Closed-form bounds for [22]annulene in the Hubbard model

The molecule is C₂₂H₂₂, with the SMILES C1=CC=CC=CC=CC=CC=CC=CC=CC=CC=CC=C1. Its 22 carbons, numbered in that order, have one π orbital each, and the 22 bonds are 1–2–…–22 and 1–22. The Hamiltonian is H = −t Σ hᵢⱼ + U Σ nᵢ↑nᵢ↓, where hᵢⱼ = Σσ (c†ᵢσ cⱼσ + h.c.) hops along a bond. Here t = 1 and U = 6, so energies are in units of t.

We bracket E₀, the lowest energy of this finite lattice model with 22 π electrons, from the bond graph and its spectrum. Working figures are rounded, while bounds come from interval arithmetic.

Bounds are rounded outwards (lower ones down, upper ones up), and working figures to the nearest. Gaps and percentages come from the printed bounds, and a percentage after “at least” is rounded down.

The graph is bipartite, with the 11 atoms 1, 3, 5, 7, 9, 11, 13, 15, 17, 19 and 21 on one sublattice and 11 on the other, so by Lieb's theorem the ground state has spin 0. Its adjacency matrix A has no zero eigenvalues, and the eigenvalues are ±x, where y = x² solves y¹¹ − 22y¹⁰ + 209y⁹ − … − 4 = 0. So x = 2, 1.9190 (twice), 1.6825 (twice), 1.3097 (twice), 0.8308 (twice) and 0.2846 (twice). Dropping the repulsion gives E₀ ≥ −2Σx ≥ −28.107.

At half filling the repulsion equals 3Σ(nᵢ − 1)². Give each atom all of its repulsion and half of each hop. Its d neighbours act as one orbital with hopping √d/2, so that star's lowest energy is 1.5 − √(2.25 + d). With 22 of degree 2, E₀ ≥ −22×0.5616 = −12.3552.

Langer and Mattis's bound splits H − 33 by spin, into two copies of Tσ + 1.5Σsᵢ(nᵢσ − ½), where Tσ is one spin's hopping and sᵢ = 2nᵢ,−σ − 1 = ±1 is conserved. With s the diagonal matrix of those signs, each is at least −½tr√(A² + 2.25 − 1.5(As + sA)). Changing sign on one sublattice reverses only the last term, so by concavity it can be dropped:
E₀ ≥ 33 − tr√(A² + 2.25) ≈ 33 − 2(2.5000 + 2×2.4357 + 2×2.2541 + 2×1.9913 + 2×1.7147 + 2×1.5268) = −11.6904, and the certified bound is E₀ ≥ −11.691.

For upper bounds, let the two spins fill the negative levels of −A with opposite staggered potentials ±Δ. At Δ = 2.7, with ω = √(x² + Δ²), each eigenvalue ±x contributes −x²/ω to the hopping energy and Δ/ω to the total staggered moment.

x | eigenvalues | ω | x²/ω | Δ/ω
2.0000 | 2 | 3.3601 | 1.1904 | 0.8035
1.9190 | 4 | 3.3125 | 1.1117 | 0.8151
1.6825 | 4 | 3.1813 | 0.8898 | 0.8487
1.3097 | 4 | 3.0009 | 0.5716 | 0.8997
0.8308 | 4 | 2.8249 | 0.2443 | 0.9558
0.2846 | 4 | 2.7150 | 0.0298 | 0.9945

The hopping energy is −13.7696, and the moment per atom is m = 0.89374. Each atom's double occupancy is (1 − mᵢ²)/4, and uneven moments only lower the total, so this spin-density wave's repulsion is at most 33(1 − m²) ≈ 6.6406, and E₀ ≤ −7.129.

A product of singlets puts the two-electron ground state on 1–22, 2–3, 4–5, 6–7, 8–9, 10–11, 12–13, 14–15, 16–17, 18–19 and 20–21 (3 − √13 = −0.6056 each). The other 11 bonds average to zero, so E₀ ≤ −6.661.

With the spin-density wave, −11.691 ≤ E₀ ≤ −7.129, a gap of 64% of that state's binding energy from separate atoms. A matrix-product state of bond dimension 200 reaches −9.262, so at least 46% of that gap is on the upper side. Redoing the closed-form constructions at other U, with Δ retuned (to 0, the free determinant, for U ≤ 1), gives:

U | E₀ ≥ | ≤ spin-density wave | ≤ product of singlets | gap to the best of these
0.5 | −25.566 | −25.356 | −19.421 | 0.83%
1 | −23.396 | −22.606 | −17.177 | 3.5%
2 | −19.864 | −17.222 | −13.596 | 15%
4 | −14.908 | −10.318 | −9.112 | 44%
8 | −9.505 | −5.413 | −5.193 | 76%
16 | −5.266 | −2.739 | −2.708 | 92%